The second electron miniband of a GaAs/AlGaAs superlattice with five layers in 15.2 nm

At zero in-plane momentum, an electron's envelope u(z) has H = −(d/dz) p (d/dz) + V, with p = (38.1/m) meV nm² for a relative mass m. These model layers repeat without end:

layer | material | d (nm) | V (meV) | m
1 | Al0.4Ga0.6As | 1.2 | 330 | 0.1
2 | GaAs | 5 | 0 | 0.067
3 | Al0.1Ga0.9As | 2 | 85 | 0.075
4 | Al0.3Ga0.7As | 2 | 250 | 0.092
5 | GaAs | 5 | 0 | 0.067

Enclose miniband 2 for all Bloch vectors, in meV.

All bounds are rounded outwards (lower ones down, upper ones up). Widths, gaps and percentages come from the printed bounds.

A free (Neumann) cut lets u jump, so it can only lower the levels. A hard (Dirichlet) one forces u = 0, and can only raise them. Neither leaves any dependence on the Bloch vector. Cutting all five interfaces leaves boxes with levels V + p(jπ/d)², from j = 0 if free and j = 1 if hard. Here p ≈ 381.0, 568.7, 508.0, 414.1, 568.7 and pπ²/d² ≈ 2611, 224.5, 1253, 1022, 224.5. Rounded outwards, the free levels start 0, 0, 85 and the hard ones 225, 225, 898.

Cutting through the middles of layers 1 and 4 leaves two wells.

between layers | lowest free levels ≥ | lowest hard levels ≤
1 and 4 | 49.1, 189.2 | 83.4, 314.8
4 and 1 | 52.0, 245.4 | 116.8, 476.3

Sorted, these put miniband 2 in [52.0, 116.8] and miniband 3 above 189.2, which proves a gap between them.

Each level is certified by a count. A layer's solution with end values u and w gives ⟨H − E⟩ = a(u² + w²) − 2buw, where q = √(|E − V|/p), a = pq cot qd and b = pq/sin qd (hyperbolic if E < V). Adding these forms gives an exact Schur complement, a cyclic matrix in which neighbouring interfaces couple by −b (the last by +b if u is antiperiodic). So the levels below E number Σ ⌊qd/π⌋, over layers with E > V, plus that matrix's negative pivots (Wittrick–Williams).

By Floquet theory the bottom of miniband 2 is the second antiperiodic level. At E = 79, with p and q unrounded in the later columns:

layer | E − V | q | qd | a | b
1 | −251 | 0.8117 | 0.974 | 412.07 | 272.35
2 | 79 | 0.3727 | 1.864 | −63.90 | 221.38
3 | −6 | 0.1087 | 0.217 | 257.99 | 252.01
4 | −171 | 0.6426 | 1.285 | 310.21 | 159.41
5 | 79 | 0.3727 | 1.864 | −63.90 | 221.38

From the interface before layer 1, the diagonal is 348.17, 348.17, 194.09, 568.20, 246.31 and the corner entry 221.38. These rounded entries have pivots 348, 135, −169, 945, 0.73, of the same signs as the exact ones, so the count is 0 + 1 = 1 and the bottom is above 79.

The top of miniband 2 is the second periodic level. At E = 98.2:

layer | E − V | q | qd | a | b
1 | −231.8 | 0.7800 | 0.936 | 405.22 | 275.48
2 | 98.2 | 0.4156 | 2.078 | −131.25 | 270.31
3 | 13.2 | 0.1612 | 0.322 | 245.14 | 258.45
4 | −151.8 | 0.6054 | 1.211 | 299.58 | 163.96
5 | 98.2 | 0.4156 | 2.078 | −131.25 | 270.31

From the interface before layer 1, the diagonal is 273.97, 273.97, 113.89, 544.72, 168.33 and the corner entry −270.31. These rounded entries have pivots 274, −3.0, 24242, 542, −0.31, of the same signs as the exact ones, so the count is 0 + 2 = 2 and the top is below 98.2.

Bisecting on the same count gives the levels for each choice of cut:

cut at | bottom ≥ | top ≤ | excess over the last row's width | time
every interface | 0 | 225 | 1076% | –
every barrier | 52.0 | 116.8 | 239% | 0.1 s
middle of layer 1 only | 63.8 | 100.9 | 94% | 27 ms on average
middle of layer 2 only | 60 | 186 | 559% | –
middle of layer 3 only | 78.5 | 109.8 | 64% | –
middle of layer 4 only | 76.5 | 102.4 | 35% | –
middle of layer 5 only | 74 | 208 | 600% | –
no cut | 79.06 | 98.19 | – | 25 ms

The free cut in layer 1 loses about 15 at the bottom. Adding γu² just after it and subtracting γu² just before it changes nothing in the uncut crystal, but makes the bound 77.04 at γ = −310, 79.06 at γ = −610 and 77.74 at γ = −1200 meV nm. These γ are chosen from the uncut crystal's edge state, as about half, once and twice its p(du/dz)/u ≈ −611 there.

With no cut, the bottom is also at most 79.07 and the top at least 98.18, so the width lies in [19.11, 19.13]. Miniband 1 ends in [60.14, 60.15], so the gap below lies in [18.91, 18.93]. Miniband 3 starts in [208.09, 208.10], so the gap above lies in [109.90, 109.92].